Temple's bound for H₈⁷⁺ as a twisted square prism

Nuclei 1–4 (charge 1) are at height z = 1.5, 2.1 from the z axis, at azimuths 45/4°, 405/4°, 765/4° and 1125/4°; nuclei 5–8 (charge 1) are at height z = −1.5, 2.1 from the z axis, at azimuths −45/4°, 315/4°, 675/4° and 1035/4°. They are held fixed. An electron in ℝ³, at distances r₁, …, r₈ from them, has H = −½Δ − 1/r₁ − … − 1/r₈ in atomic units. We enclose its ground energy E from a trial function's mean ⟨H⟩ and variance σ².

Bounds are rounded outwards (lower ones down, upper ones up), and gaps come from the printed numbers. Each basis's ⟨H⟩ and Eckart's numerator are rounded up, and ρ and Eckart's denominator down.

The point group D₄ makes all 8 sites equivalent. The distances, which the sums use unrounded, are
site | to 1 | to 2 | to 3 | to 4 | to 5 | to 6 | to 7 | to 8 | others' charge/distance, summed | ⟨H⟩ in its 1s orbital
1 | 0 | 2.97 | 4.2 | 2.97 | 3.11 | 3.80 | 5.10 | 4.60 | 1.91 | −2.40

The ground state has no node, so the group leaves it unchanged, and all trial functions below are invariant too. If ρ is at most the next level of that symmetry, then ⟨(H−E)(H−ρ)⟩ ≥ 0, so E ≥ ⟨H⟩ − σ²/(ρ − ⟨H⟩) once ⟨H⟩ < ρ. Birman–Schwinger with N Sturmian shells on each of the 8 sites and a bounded tail certifies these floors under the first three such levels:
N | lowest | second | third | time
2 | −5.56 | −4.09 | −4.04 | 20 ms
4 | −3.08 | −2.44 | −2.12 | 20 ms
6 | −2.84 | −2.04 | −1.89 | 40 ms
8 | −2.81 | −1.99 | −1.88 | 90 ms
12 | −2.81 | −1.97 | −1.88 | 0.8 s
16 | −2.801 | −1.966 | −1.874 | 5.8 s
So take ρ = −1.97.

As a first trial function u, add up
10e^(−0.3rᵢ²) + 8e^(−2rᵢ²) for i = 1–8.
With T = −½Δ and V = T − H, normalized u has ⟨T⟩ = 0.274, ⟨V⟩ = 2.943, ‖Tu‖² = 0.405, 2⟨Tu,Vu⟩ = 2.338 and ⟨V²⟩ = 9.360. So ⟨H⟩ is in [−2.670, −2.669] and σ² = ‖Hu‖² − ⟨H⟩² ≈ 0.405 − 2.338 + 9.360 − 7.126, from unrounded integrals, is at most 0.302, which gives E ≥ −2.670 − 0.302/0.699 ≥ −3.11.

Now give each site Gaussians with exponents 0.015×2.5ʲ, j = 0–31 for s, 1–10 for p, 1–6 for d and 2–4 for f, and keep their combinations of that symmetry; the interval integrals take 10 s. Temple uses the Ritz vector, and Lehmann's bound is Temple's maximized over the basis, which grows in j or in angular momentum, whichever gives the smaller σ². The split is the percentage of σ² within 0.15 of a site, from 0.15 to 1.5, and beyond 1.5 (uncertified).
basis | size | ⟨H⟩ | σ² ≤ | split | Temple | Lehmann | its gap/(−E)
s, j≤3 | 4 | −2.636 | 0.347 | 25/47/28 | −3.16 | −3.11 | 17%
sp, j≤3 | 13 | −2.744 | 0.199 | 33/50/17 | −3.01 | −2.97 | 8.1%
sp, j≤6 | 25 | −2.783 | 0.161 | 74/14/12 | −2.99 | −2.93 | 5.3%
sp, j≤10 | 41 | −2.7853 | 0.0534 | 55/11/34 | −2.851 | −2.841 | 2.0%
sp, j≤15 | 46 | −2.7853 | 0.0271 | 12/20/68 | −2.819 | −2.805 | 0.70%
spd, j≤15 | 76 | −2.79864 | 0.00379 | 77/5/18 | −2.8033 | −2.8030 | 0.16%
spd, j≤20 | 81 | −2.798648 | 0.00117 | 27/15/58 | −2.80006 | −2.79954 | 0.032%
spdf, j≤20 | 102 | −2.798897 | 0.000316 | 93/3/4 | −2.79928 | −2.79927 | 0.013%
spdf, j≤25 | 107 | −2.7988979 | 5.53×10⁻⁵ | 60/16/24 | −2.798965 | −2.798956 | 0.0021%
spdf, j≤31 | 113 | −2.7988979 | 2.73×10⁻⁵ | 19/32/49 | −2.798931 | −2.798923 | 0.00090%
In the last row Temple's bound is 2.73×10⁻⁵/0.829 ≈ 3.3×10⁻⁵ under ⟨H⟩, and beats the Sturmian floor −2.801.

Raising the top exponent from 1.4×10⁶ to 1.3×10⁸ divides σ² by 5.7 and lifts Temple's bound by 0.00032, while the unrounded ⟨H⟩ moves by less than 10⁻⁹. In the row sp, j≤15, Lehmann's vector cuts Temple's error, measured from −2.7988979, 3.3-fold although only 95% of it is the wanted state; 5% is the last row's second Ritz state, at −1.96.

Leaving out some of the 113 functions moves the two unrounded bounds as follows:
left out | ⟨H⟩ rises by | Lehmann falls by
j>10 | 7.2×10⁻⁶ | 0.0079
exponents up to 0.0375 | 1.4×10⁻⁶ | 2.9×10⁻⁶
p | 0.0031 | 0.0081
d | 0.0062 | 0.00076
f | 0.00025 | 0.00019

The second level's floor from N = 2, −4.09, is under E itself and can't serve as ρ. With ρ = −2.44 from N = 4, Temple's last gap would be 7.6×10⁻⁵ in place of 3.3×10⁻⁵. Ignoring symmetry, ρ couldn't exceed the first excited level, about −2.505 (uncertified), which would widen the gap at least 2.8-fold. Lehmann's method with two levels under ρ = −1.88 gives E ≥ −2.798923, no gain. Its floor for the second level of this symmetry is no better than the Sturmian one, which, with the second Ritz value, puts that level in [−1.9660, −1.9632], which is [0.8328, 0.8358] above E. By Eckart's inequality, at most (⟨H⟩ − E)/(ρ − E) ≤ 2.6×10⁻⁵/0.828 ≤ 3.2×10⁻⁵ of the last Ritz vector's squared norm lies outside the true state. Altogether −2.798923 ≤ E ≤ −2.7988979.